Closed-walk bounds for the Γ-matrix Kitaev model on a bond-depleted square lattice, K = (1, 3)

Spins 3/2, each with five anticommuting Hermitian matrices Γ that square to 1, sit on an infinite square lattice with 1/4 of its bonds removed. Its 2D cell has two sites (A, B), and A(1,0) is A shifted by (1,0) cells. Each cell's three bonds form two symmetry classes:
class 1, K₁ = 1: A–A(1,0) (making chains)
class 2, K₂ = 3: A–B, A–B(0,−1) (making chains)
A site uses a different Γ for each of its bonds in H = Σ K ΓᵢΓⱼ. Bound the ground-state energy per site, e, without assuming a flux sector.

Bounds are rounded outwards (lower ones down, upper ones up), and any percentage after “over” down. Gaps come from the printed bounds.

Kitaev's mapping turns H into free Majorana fermions with conserved bond signs uᵢⱼ = −uⱼᵢ = ±1. For the best signs, e = −⟨|ε|⟩/2, averaged over the eigenvalues ε of Mᵢⱼ = iKuᵢⱼ. Row sums show |ε| ≤ 8. The moments μₙ = ⟨εⁿ⟩ count closed walks, and odd loops cancel against their reverses. Let w₁, w₂, w₃, w₄ be the mean product of iu around these loops, from −1 (π flux) to 1:
w₁: A–B–A(0,1)–A(1,1)–B(1,0)–A(1,0), one hexagon a cell
w₂: A–B–A(0,1)–A(1,1)–A(2,1)–B(2,0)–A(2,0)–A(1,0), one octagon a cell
w₃: A–B–A(0,1)–B(0,1)–A(0,2)–A(1,2)–B(1,1)–A(1,1)–B(1,0)–A(1,0), one decagon a cell
w₄: A–B–A(0,1)–A(1,1)–A(2,1)–A(3,1)–B(3,0)–A(3,0)–A(2,0)–A(1,0), one decagon a cell
With ΣK² = 20 at A and 18 at B,
  μ₂ = 19
  μ₄ = 561
  μ₆ = 18802 + 486w₁
  μ₈ = 671993 + 50544w₁ + 648w₂
  μ₁₀ = 24998814 + 3566430w₁ + 93960w₂ + 65610w₃ + 810w₄

Cauchy–Schwarz gives e ≥ −√μ₂/2 ≥ −2.1795. An even polynomial that touches t = |ε| from above at 3 and 6 uses more:
  32076 + 6075t² − 108t⁴ + t⁶ − 26244t = (t − 3)²(t − 6)²(99 + 18t + t²) ≥ 0.
Averaging gives 26244⟨|ε|⟩ ≤ 105715 + 486w₁, which is at most 106201, at w₁ = 1. So e ≥ −106201/52488 > −2.0234.

For a trial sector, take u = 1 along each bond as listed, but −1 on A–B(0,−1), repeated in every cell. Then w₁ = 1, w₂ = 1, w₃ = 1 and w₄ = 1, and this sector has μ₄ = 561 and μ₆ = 19288. Hölder's inequality gives e ≤ −√(μ₂³/μ₄)/2 ≤ −1.7483, and polynomials under |ε| of degree 8, 12, 16 and 60 give −1.8827, −1.9235, −1.9391 and −1.9591. An uncertified band sum is −1.9611.

Any even polynomial above |ε| on [0, 8] bounds e from below once every loop is given its worst flux. A linear program picks one of each degree, and Sturm's theorem checks it. The last two columns describe the uncertified optimum, and like the gap they use the loop relations.
degree | loop types | e ≥ | with loop relations | relative gap to −1.9591 | touches at t | w₁, w₂, w₃, w₄
2 | 0 | −2.1795 | −2.1795 | 11% | 4.4 | –
4 | 0 | −2.0957 | −2.0957 | 7.0% | 3.8, 8.0 | –
6 | 1 | −2.0215 | −2.0215 | 3.2% | 2.7, 6.0 | 1
8 | 2 | −2.0082 | −2.0076 | 2.5% | 2.4, 5.7, 8.0 | 1, 1
10 | 4 | −1.9892 | −1.9892 | 1.5% | 1.9, 4.8, 6.6 | 1, 1, 1, 1
12 | 8 | −1.9865 | −1.9852 | 1.3% | 1.7, 4.6, 6.4, 8.0 | 1, 1, 1, 1
14 | 18 | −1.9793 | −1.9781 | 0.97% | 1.4, 3.9, 5.6, 6.8 | 1, 1, 1, 1
16 | 41 | −1.9785 | −1.9762 | 0.87% | 1.3, 3.6, 5.4, 6.7, 8.0 | 1, 1, 1, 1
18 | 105 | −1.9770 | −1.9726 | 0.69% | 1.1, 3.1, 4.9, 6.1, 6.9 | 1, 1, 1, 1
Two loops of type 1 merge into one of type 2, whose sign is their product. That relation requires 2w₁ − w₂ ≤ 1. Without the relations, the optimum at degree 8 has w₁ = 1 and w₂ = −1, which makes the left side 3.

The best lower bound is the table's entry for degree 18 with loop relations, from a separate polynomial that isn't printed. So −1.9726 ≤ e ≤ −1.9591. At degree 18 with the loop relations, w₁ ≤ −0.45 would force e ≥ −1.9590, so over 27% of those hexagons have zero flux; and w₃ ≤ −0.74 would force e ≥ −1.9589, so over 13% of those decagons have zero flux. The 0.0135 between the bounds is too wide for this energy argument to fix the sign of w₁, w₂ or w₃. Only w₁, w₂ and w₃ were tested in this way.